Cluster expansion of a lattice gas on the two-leg ladder: how to share the energy among clusters

The infinite two-leg ladder consists of the integer points (x, y) with y = 0 or 1, with metric R² = x² + y². Each site has an occupation n = 0 or 1, and H = Σ V nᵢnⱼ + Σ W nᵢnⱼnₖ + Σ Y nᵢnⱼnₖnₗ − Σ μ nᵢ, counting each pair once, with couplings labelled by symmetry class. W acts on every image of the right triangle (0,0), (1,0), (0,1) (2 per site). Y acts on every image of the square (0,0), (1,0), (0,1), (1,1) (1/2 per site).

class | R² | example | pairs per site
1 | 1 | (0,0) to (1,0) | 1
1′ | 1 | (0,0) to (0,1) | 1/2

Bound the ground-state energy per site, E₀, for (V₁, V₁′, W, Y, μ) = (8, −7, 1, −1, 10), (12, 8, 5, 2, 41) and (6, −6, 1, 2, 15).

With spatial averages θ = ⟨n⟩, P = ⟨nᵢnⱼ⟩, T = ⟨nᵢnⱼnₖ⟩ and U = ⟨nᵢnⱼnₖnₗ⟩, the energy per site is E = V₁P₁ + (1/2)V₁′P₁′ + 2WT + (1/2)YU − μθ. If a cluster's energy ε averages to E over its symmetry images, then E₀ ≥ min ε. Equal shares divide each coefficient by the number of such terms in the cluster. Optimized shares, from a linear program, move weight between terms that are congruent under the lattice's symmetries. Consistent marginals also allow differences of congruent products that are not in H, which average to zero too. Every bound is checked exactly on all states. The clusters need not be nested, and a site's letter also stands for its value.

sites | cluster | terms in θ, P₁, P₁′, T, U | states up to symmetry
4 | a (0,0), b (1,0), c (0,1), d (1,1) | 4, 2, 2, 4, 1 | 7
6 | a (0,0), b (1,0), c (2,0), d (0,1), e (1,1), f (2,1) | 6, 4, 3, 8, 2 | 24
8 | a (−1,0), b (0,0), c (1,0), d (2,0), e (−1,1), f (0,1), g (1,1), k (2,1) | 8, 6, 4, 12, 3 | 76
10 | a (−1,0), b (0,0), c (1,0), d (2,0), e (3,0), f (−1,1), g (0,1), k (1,1), l (2,1), m (3,1) | 10, 8, 5, 16, 4 | 288
12 | a (−2,0), b (−1,0), c (0,0), d (1,0), e (2,0), f (3,0), g (−2,1), k (−1,1), l (0,1), m (1,1), o (2,1), p (3,1) | 12, 10, 6, 20, 5 | 1072

The 4-site cluster can be checked by hand. The table below lists its states up to symmetry, with their sums of the terms in θ, P₁, P₁′, T, U, and their energies.
For (8, −7, 1, −1, 10), equal shares for (θ, P₁, P₁′, T, U) are (−5/2, 4, −7/4, 1/2, −1/2), which gives ε₁ ≥ −27/4.
For (12, 8, 5, 2, 41), equal shares are (−41/4, 6, 2, 5/2, 1), which gives ε₂ ≥ −41/2.
For (6, −6, 1, 2, 15), equal shares are (−15/4, 3, −3/2, 1/2, 1), which gives ε₃ ≥ −37/4.

abcd | sums of its terms | 4ε₁ | 4ε₂ | 4ε₃
0000 | 0, 0, 0, 0, 0 | 0 | 0 | 0
0001 | 1, 0, 0, 0, 0 | −10 | −41 | −15
0011 | 2, 1, 0, 0, 0 | −4 | −58 | −18
0101 | 2, 0, 1, 0, 0 | −27 | −74 | −36
0110 | 2, 0, 0, 0, 0 | −20 | −82 | −30
0111 | 3, 1, 1, 1, 0 | −19 | −81 | −37
1111 | 4, 2, 2, 4, 1 | −16 | −56 | −36

For (8, −7, 1, −1, 10), take particles only where x ≡ 0 mod 2 (4-site cell). Its moments (θ, P₁, P₁′, T, U) are (1/2, 0, 1/2, 0, 0), so E₀ ≤ −27/4. The table gives a lowest state of each cluster under equal shares, and its lower bounds. Gaps, in brackets, are relative to the ordering energy (a uniformly random configuration’s energy minus this one’s), −117/32 + 27/4 = 99/32. Consistent marginals gain nothing over optimized shares on these clusters. An entry “same” repeats the bound to its left.

sites | lowest state | equal | optimized
4 | 0101 | −27/4 | same
6 | 101101 | −9 (73%) | −27/4
8 | 10111011 | −167/24 (6.7%) | −27/4
10 | 1010110101 | −81/10 (44%) | −27/4
12 | 101011101011 | −71/10 (11%) | −27/4

So E₀ = −27/4. On 6 sites equal shares pick 101101, which, averaged over the cluster's symmetries, gives ⟨be⟩ = 0 but ⟨ad⟩ = 1, although these are congruent.

For (12, 8, 5, 2, 41), take particles only where x + y ≡ 0 mod 2 (4-site cell). Its moments are (1/2, 0, 0, 0, 0), so E₀ ≤ −41/2. Gaps, in brackets, are relative to the ordering energy, −243/16 + 41/2 = 85/16. Consistent marginals gain nothing over optimized shares on these clusters.

sites | lowest state | equal | optimized
4 | 0110 | −41/2 | same
6 | 101101 | −74/3 (78%) | −41/2
8 | 10111101 | −277/12 (49%) | −41/2
10 | 1010111011 | −457/20 (44%) | −41/2
12 | 101011110101 | −113/5 (40%) | −41/2

So E₀ = −41/2. On 6 sites equal shares pick 101101, which gives ⟨b⟩ = 0 but ⟨a⟩ = 1.

For (6, −6, 1, 2, 15), take vacancies only at (0,1), with period (2,0) (4-site cell). Its moments are (3/4, 1/2, 1/2, 1/4, 0), so E₀ ≤ −37/4. Gaps, in brackets, are relative to the ordering energy, −103/16 + 37/4 = 45/16. Consistent marginals gain nothing over optimized shares on these clusters.

sites | lowest state | equal | optimized
4 | 0111 | −37/4 | same
6 | 101101 | −12 (98%) | −37/4
8 | 10111011 | −21/2 (44%) | −37/4
10 | 1010110101 | −54/5 (55%) | −37/4
12 | 101011101011 | −51/5 (34%) | −37/4

So E₀ = −37/4.

The linear programs for the two largest clusters took 0.1 s on 10 sites and 0.7 s on 12 sites.